Stability against breakup of charges (+2, +3, −2, −3) of masses (3, 1.5, 1, 1) in a plane

Four point charges move in a continuous plane, with H = Σ pᵢ²/2mᵢ + Σᵢ<ⱼ qᵢqⱼ/rᵢⱼ and ħ = 1. Particles 1 to 4 have charges +2, +3, −2, −3 and masses 3, 1.5, 1, 1. E is the bottom of the spectrum, at zero total momentum. Labels such as 13 name groups of particles. Is there a bound state, and by how much?

All bounds are rounded outwards (lower ones down, upper ones up), with T and the required −V rounded up. Percentages come from the printed numbers and, except the first trial function's, are rounded down.

By the HVZ theorem the continuum starts at the lowest breakup into two fragments. A trial energy proves binding only against lower bounds on those. A fragment with no attraction counts as 0, and a pair with attraction −g/r and ν = 1/mᵢ + 1/mⱼ has −2g²/ν. Triples are bounded below by a verified local energy (Barta) or by their pairs. Upper bounds come from Gaussians or from their own breakups. Rounded outwards:
13: g = 4, ν = 4/3, energy −24
14: g = 6, ν = 4/3, energy −54
23: g = 6, ν = 5/3, energy −43.2
24: g = 9, ν = 5/3, energy −97.2
123: [−43.261, −43.200], not shown to be below its pair 23
124: [−100.885, −100.025], at least 2.9% below its pair 24
134: [−54.091, −54.000], not shown to be below its pair 14
234: [−97.892, −97.449], at least 0.25% below its pair 24

The breakups are:
fragments | their charges | energy
13 + 24 | 0, 0 | −121.2
124 + 3 | +2, −2 | [−100.885, −100.025]
234 + 1 | −2, +2 | [−97.892, −97.449]
14 + 23 | −1, +1 | −97.2
134 + 2 | −3, +3 | [−54.091, −54.000]
123 + 4 | +3, −3 | [−43.261, −43.200]
12 + 34 | +5, −5 | 0
The lowest is 13 + 24.

A first trial function is exp(−Σ aᵢⱼrᵢⱼ²), with a₁₃ = 14, a₁₄ = 0.21, a₂₃ = 0.14, a₂₄ = 46 and the rest zero. Its kinetic energy is Σaν ≈ (14 × 4/3 + 0.21 × 4/3 + 0.14 × 5/3 + 46 × 5/3) ≈ 95.8. Each ⟨1/r⟩ is √(2π/Ω), where Ω is the pair's resistance in a network of conductances aᵢⱼ: Ω₁₂ = 2.876, Ω₁₃ = 0.07100, Ω₁₄ = 2.872, Ω₂₃ = 2.890, Ω₂₄ = 0.02170, Ω₃₄ = 2.886. The potential energy is 6 × 1.478 − 4 × 9.407 − 6 × 1.479 − 6 × 1.474 − 9 × 17.02 + 6 × 1.476 ≈ −190.8. The total, about −95.0, is 22% short of −121.200.

Sums of such Gaussians, with every aᵢⱼ locally optimized as a random search adds terms, under a growing cap on their widths, give in ball arithmetic the upper bounds U. Margins are relative, and rounded down.
Gaussians | U | margin below −121.200 | seconds
1 | −95.1 | −21.6% | 0.07
3 | −114.8 | −5.29% | 0.3
8 | −120.5 | −0.578% | 0.7
20 | −126.155 | 4.08% | 1.5
60 | −127.483 | 5.18% | 3.3
200 | −127.640 | 5.31% | 12

U first passes −121.200 with 20 Gaussians. The system is bound, by at least 6.44. A separate splitting of H into triples gives E ≥ −146.17, so the binding energy is at most 25.0.

In the last trial state (⟨1/r⟩ is rounded so as to raise the energy, and ⟨r⟩ is uncertified):
pairs | qᵢqⱼ | ⟨1/r⟩ | ⟨r⟩ | ⟨r⟩ of the pair alone
12 | +6 | 7.4950 | 0.206 | –
13 | −4 | 10.813 | 0.177 | 0.167
14 | −6 | 11.622 | 0.185 | 0.111
23 | −6 | 9.5531 | 0.214 | 0.139
24 | −9 | 19.016 | 0.110 | 0.0926
34 | +6 | 6.8684 | 0.235 | –
Its potential energy is thus V ≤ −255.26, and its kinetic energy is found to be T ≤ 30.386/m₁ + 56.090/m₂ + 21.129/m₃ + 58.991/m₄. For other masses the same state, best dilated, gives E ≤ −V²/(4T). That proves binding if it's below each breakup whose fragments don't have opposite charges, since a 1/r tail binds any that do. For example:
change | T | E ≤ | those breakups ≥ | verdict
m₁ × 0.8 | 130.18 | −125.12 | −119.79 (13 + 24) | bound
m₁ × 1.25 | 125.62 | −129.67 | −122.47 (13 + 24) | bound
m₂ × 0.8 | 137.00 | −118.90 | −112.37 (13 + 24) | bound
m₂ × 1.25 | 120.17 | −135.55 | −129.66 (13 + 24) | bound
m₃ × 0.8 | 132.93 | −122.54 | −117.42 (13 + 24) | bound
m₃ × 1.25 | 123.42 | −131.98 | −125.44 (13 + 24) | bound
m₄ × 0.8 | 142.39 | −114.40 | −108.53 (13 + 24) | bound
m₄ × 1.25 | 115.85 | −140.60 | −134.46 (13 + 24) | bound
At the original masses it's enough that −V ≥ 248.77 > √(4 × 127.65 × 121.200). The repulsions add up to at most 86.19 and can only raise thresholds, so they could all be 7.5% stronger.